Blume–Emery–Griffiths model on the double hcp lattice, with J₁, J₁′, J₁″, K₁ and D

The infinite double hcp lattice has sites (0,0,0), (0,0,2) of type A and (0,1,−1), (1,0,1) of type B, repeated with periods (1,1,0), (−1,2,0) and (0,0,4), with metric R² = x² + xy + y² + 2z². Each site has a spin S = 0 or ±1, and H = Σ J SᵢSⱼ + Σ K Sᵢ²Sⱼ² + Σ D Sᵢ², counting each pair once, with couplings labelled by symmetry class.

class | R² | example | pairs per site
1 | 3 | (0,0,0) to (1,0,1), A–B | 3
1′ | 3 | (0,0,0) to (1,1,0), A–A | 3/2
1″ | 3 | (1,0,1) to (0,2,1), B–B | 3/2

Bound the ground-state energy per site, E₀, for (J₁, J₁′, J₁″, K₁, D) = (5, 2, 2, 1, 6), (8, 5, 2, 4, 4) and (−6, 6, 5, 2, 7).

With spatial averages Q = ⟨S²⟩, C = ⟨SᵢSⱼ⟩ and X = ⟨Sᵢ²Sⱼ²⟩, the energy per site is E = 3J₁C₁ + (3/2)J₁′C₁′ + (3/2)J₁″C₁″ + 3K₁X₁ + (1/2)DQ_A + (1/2)DQ_B. An inequality that holds in every state of a small cluster can be averaged over all the cluster's symmetry images. That makes it a linear constraint on these moments in any configuration, periodic or not. Below, a, b, c, … are the values on a cluster's sites, in order, and brackets give the classes of their pairs. Each step adds a constraint that the last optimum violates, and minimizes E again. The steps were picked from a wider search, with the final certificate known.

For (5, 2, 2, 1, 6), E = 3Q_A + 3Q_B + 15C₁ + 3C₁′ + 3C₁″ + 3X₁. Term by term, E ≥ −21 at the moments (Q_A, Q_B, C₁, C₁′, C₁″, X₁) = (0, 0, −1, −1, −1, 0).
On the pair a (0,0,0), b (1,0,1) [types AB; in class 1], ab + a²b² ≥ 0 in all 3² states, so L₁ = C₁ + X₁ ≥ 0. It was −1 at the last optimum; now linear programming gives E ≥ −18 at (0, 0, −1, −1, −1, 1).
On the sites of L₁, b² − a²b² ≥ 0 in all 3² states, so L₂ = Q_B − X₁ ≥ 0. It was −1; now E ≥ −15 at (0, 1, −1, −1, −1, 1).
On the sites of L₁, a² − a²b² ≥ 0 in all 3² states, so L₃ = Q_A − X₁ ≥ 0. It was −1; now E ≥ −12 at (1, 1, −1, −1, −1, 1).
On the regular tetrahedron a (0,0,0), b (0,−1,1), c (1,0,1), d (−1,1,1) [types ABBB], add these lines, whose means follow the arrows:
  6a² → 6Q_A
  b² + c² + d² → 3Q_B
  4(ab + ac + ad) → 12C₁
  2(bc + bd + cd) → 6C₁″
  −(a²b² + a²c² + a²d²) → −3X₁
Over 3⁴ states the least sum is 0, so L₄ = 2Q_A + Q_B + 4C₁ + 2C₁″ − X₁ ≥ 0. It was −4; now E ≥ −6 at (1, 1, −1, −1, 1, 1).
On the regular tetrahedron a (2,−1,0), b (0,0,0), c (1,1,0), d (1,0,1) [types AAAB], add:
  a² + b² + c² → 3Q_A
  2d² → 2Q_B
  3(ad + bd + cd) → 9C₁
  2(ab + ac + bc) → 6C₁′
Over 3⁴ states the least sum is 0, so L₅ = 3Q_A + 2Q_B + 9C₁ + 6C₁′ ≥ 0. It was −10; now E ≥ −3/2 at (1, 0, 0, −1/2, −1, 0).
On the regular tetrahedron a (2,−1,0), b (0,0,0), c (1,1,0), d (1,0,1) [types AAAB; ad, bd, cd in class 1; ab, ac, bc in 1′], 2d² + ab + ac + 2ad + bc + 2bd + 2cd ≥ −1 in all 3⁴ states, so L₆ = 1 + 2Q_B + 6C₁ + 3C₁′ ≥ 0. It was −1/2; now E ≥ −8/7 at (6/7, 2/7, 0, −11/21, −1, 0).
On the sites of L₄, add:
  2a² → 2Q_A
  b² + c² + d² → 3Q_B
  3(ab + ac + ad) → 9C₁
  2(bc + bd + cd) → 6C₁″
Over 3⁴ states the least sum is 0, so L₇ = 2Q_A + 3Q_B + 9C₁ + 6C₁″ ≥ 0. It was −24/7; now E ≥ −7/10 at (4/5, 1, −8/15, 1/15, 1/30, 8/15).
On the regular tetrahedron a (0,0,0), b (0,−1,1), c (1,0,1), d (−1,1,1) [types ABBB; ab, ac, ad in 1; bc, bd, cd in 1″], 2a² + 2ab + 2ac + 2ad + bc + bd + cd ≥ −1 in all 3⁴ states, so L₈ = 1 + 2Q_A + 6C₁ + 3C₁″ ≥ 0. It was −1/2; now E ≥ −2/3 at (2/3, 2/3, −4/9, 1/9, 1/9, 4/9).
The certificate is E + 2/3 = 4L₁ + L₄ + (1/5)L₅ + (3/5)L₆ + (2/15)L₇ + (1/15)L₈, in which no term is negative. From above, a search of periodic cells suggests S = −1 where x + y + 3z ≡ 0, 1 mod 6; S = +1 for 3, 4; otherwise S = 0 (24-site cell). Per cell SᵢSⱼ sums to −32 over 72, 4 over 36 and 4 over 36 pairs, which matches the optimum, so E₀ = −2/3.
Relative to the ordering energy (a uniformly random configuration’s energy minus this one’s), 16/3 + 2/3 = 6, the gap went 339%, 289%, 239%, 189%, 89%, 14%, 7.9%, 0.56%, 0, and dropping one constraint reopens it to 49% (L₁), 5.6% (L₄), 11% (L₅), 8.3% (L₆), 6.8% (L₇) or 0.56% (L₈). For general couplings the multipliers are (J₁ − 2J₁′ − 2J₁″ + 5K₁ + D)/2 on L₁, (J₁ − 2J₁′ − 2J₁″ − K₁ + D)/2 on L₄, (4J₁′ + 2J₁″ + 4K₁ + D − 4J₁)/10 on L₅, (8J₁ − 3J₁′ − 4J₁″ − 8K₁ − 2D)/10 on L₆, (8J₁′ + 14J₁″ + 13K₁ + 2D − 13J₁)/30 on L₇ and (16J₁ + 4J₁′ + 7J₁″ − 16K₁ − 14D)/30 on L₈. Varying J₁′ alone, the proof holds for 3/2 ≤ J₁′ ≤ 3. Below 3/2 the structure is beaten by S = +1 on type A and S = −1 on type B, with moments (1, 1, −1, 1, 1, 1).

For (8, 5, 2, 4, 4), E = 2Q_A + 2Q_B + 24C₁ + (15/2)C₁′ + 3C₁″ + 12X₁. With L₁ to L₈, E ≥ −19/4 at (1, 1, 0, −5/6, −5/6, 0).
On the sites of L₈, b² + c² + d² + ab + ac + ad + 2bc + 2bd + 2cd ≥ 0 in all 3⁴ states, so L₉ = Q_B + C₁ + 2C₁″ ≥ 0. It was −2/3; now E ≥ −15/4 at (1, 1, 0, −5/6, −1/2, 0).
On the sites of L₆, 2ab + 2ac + 3ad + 2bc + 3bd + 3cd + a²d² + b²d² + c²d² ≥ −2 in all 3⁴ states, so L₁₀ = 2 + 9C₁ + 6C₁′ + 3X₁ ≥ 0. It was −3; now E ≥ −15/8 at (1/4, 3/4, −1/12, −1/4, −1/3, 1/12).
On the sites of L₆, a² + b² + c² + 2ab + 2ac + ad + 2bc + bd + cd ≥ 0 in all 3⁴ states, so L₁₁ = Q_A + C₁ + 2C₁′ ≥ 0. It was −1/3; now E ≥ −7/4 at (1/2, 1/2, −1/6, −1/6, −1/6, 1/6).
The certificate is E + 7/4 = (75/8)L₁ + (1/4)L₅ + (7/16)L₇ + (3/16)L₉ + (7/8)L₁₀ + (3/8)L₁₁. Take S = −1 at (0,0,0), (0,2,1), (0,0,2), (2,0,3); S = +1 at (3,0,0), (1,0,1), (3,0,2), (1,2,3); otherwise S = 0, with periods (2,2,0), (−2,4,0), (0,0,4) (16-site cell). Per cell SᵢSⱼ sums to −8 over 48, −4 over 24 and −4 over 24 pairs, which matches the optimum, so E₀ = −7/4.
Relative to the ordering energy, 8 + 7/4 = 39/4, the gap went 31%, 21%, 1.3%, 0, and dropping one constraint reopens it to 66% (L₁), 1.5% (L₅), 1.8% (L₇), 0.85% (L₉), 18% (L₁₀) or 1.3% (L₁₁). As Q_A = 1/2 + (3/4)L₁ + (1/8)L₇ − (3/8)L₉ − (1/4)L₁₀ + (3/4)L₁₁, any configuration within ε of E₀ has 1/2 − 2ε ≤ Q_A ≤ 1/2 + 2ε.

For (−6, 6, 5, 2, 7), E = (7/2)Q_A + (7/2)Q_B − 18C₁ + 9C₁′ + (15/2)C₁″ + 6X₁. With L₁ to L₁₁, E ≥ −55/2 at (1, 1, 1, −1, −1, 0).
On the sites of L₁, −ab + a²b² ≥ 0 in all 3² states, so L₁₂ = −C₁ + X₁ ≥ 0. It was −1; now E ≥ −43/2 at (1, 1, 1, −1, −1, 1).
On the sites of L₅, add:
  a² + b² + c² → 3Q_A
  2d² → 2Q_B
  −3(ad + bd + cd) → −9C₁
  2(ab + ac + bc) → 6C₁′
Over 3⁴ states the least sum is 0, so L₁₃ = 3Q_A + 2Q_B − 9C₁ + 6C₁′ ≥ 0. It was −10; now E ≥ −13/2 at (1, 1, 1, 2/3, −1, 1).
On the sites of L₄, add:
  −2a² → −2Q_A
  −(ab + ac + ad) → −3C₁
  2(bc + bd + cd) → 6C₁″
  a²b² + a²c² + a²d² → 3X₁
Over 3⁴ states the least sum is −2, so L₁₄ = 2 − 2Q_A − 3C₁ + 6C₁″ + 3X₁ ≥ 0. It was −6; now E ≥ −91/46 at (2/23, 12/23, 2/23, −2/23, −7/23, 2/23).
On the sites of L₈, b² + c² + d² − ab − ac − ad + 2bc + 2bd + 2cd ≥ 0 in all 3⁴ states, so L₁₅ = Q_B − C₁ + 2C₁″ ≥ 0. It was −4/23; now E ≥ −61/34 at (2/17, 12/17, 2/17, −2/17, −5/17, 2/17).
On the sites of L₆, a² + b² + c² + 2ab + 2ac − ad + 2bc − bd − cd ≥ 0 in all 3⁴ states, so L₁₆ = Q_A − C₁ + 2C₁′ ≥ 0. It was −4/17; now E ≥ −11/8 at (1/4, 3/4, 1/4, 0, −1/4, 1/4).
On the sites of L₈, −3ab − 3ac − 3ad + 2bc + 2bd + 2cd + a²b² + a²c² + a²d² ≥ −2 in all 3⁴ states, so L₁₇ = 2 − 9C₁ + 6C₁″ + 3X₁ ≥ 0. It was −1; now E ≥ −5/4 at (1/2, 1/2, 1/6, −1/6, −1/6, 1/6).
The certificate is E + 5/4 = (33/8)L₁₂ + (13/16)L₁₃ + (1/2)L₁₄ + (15/8)L₁₅ + (33/16)L₁₆ + (1/8)L₁₇. Take S = −1 at (0,0,0), (1,3,1), (0,0,2), (3,1,3); S = +1 at (1,1,0), (0,2,1), (1,1,2), (2,0,3); otherwise S = 0, with periods (2,2,0), (−2,4,0), (0,0,4) (16-site cell). Per cell SᵢSⱼ sums to 8 over 48, −4 over 24 and −4 over 24 pairs, which matches the optimum, so E₀ = −5/4.
Relative to the ordering energy, 22/3 + 5/4 = 103/12, the gap went 306%, 236%, 61%, 8.5%, 6.3%, 1.5%, 0, and dropping one constraint reopens it to 6.4% (L₁₂), 13% (L₁₃), 5.8% (L₁₄), 4.9% (L₁₅), 4.6% (L₁₆) or 1.5% (L₁₇). The simpler choice of S = −1 where 2x + 3z ≡ 0 mod 6; S = +1 for 4; otherwise S = 0 (12-site cell) has moments (2/3, 0, 0, −1/3, 0, 0), so the certificate's nonzero terms are L₁₄ = 2/3 and L₁₇ = 2, and it lies (1/2)·(2/3) + (1/8)·2 = 7/12 above the lower bound.

The searches whose results were kept took 0.2 s, with candidate clusters and inequalities already listed.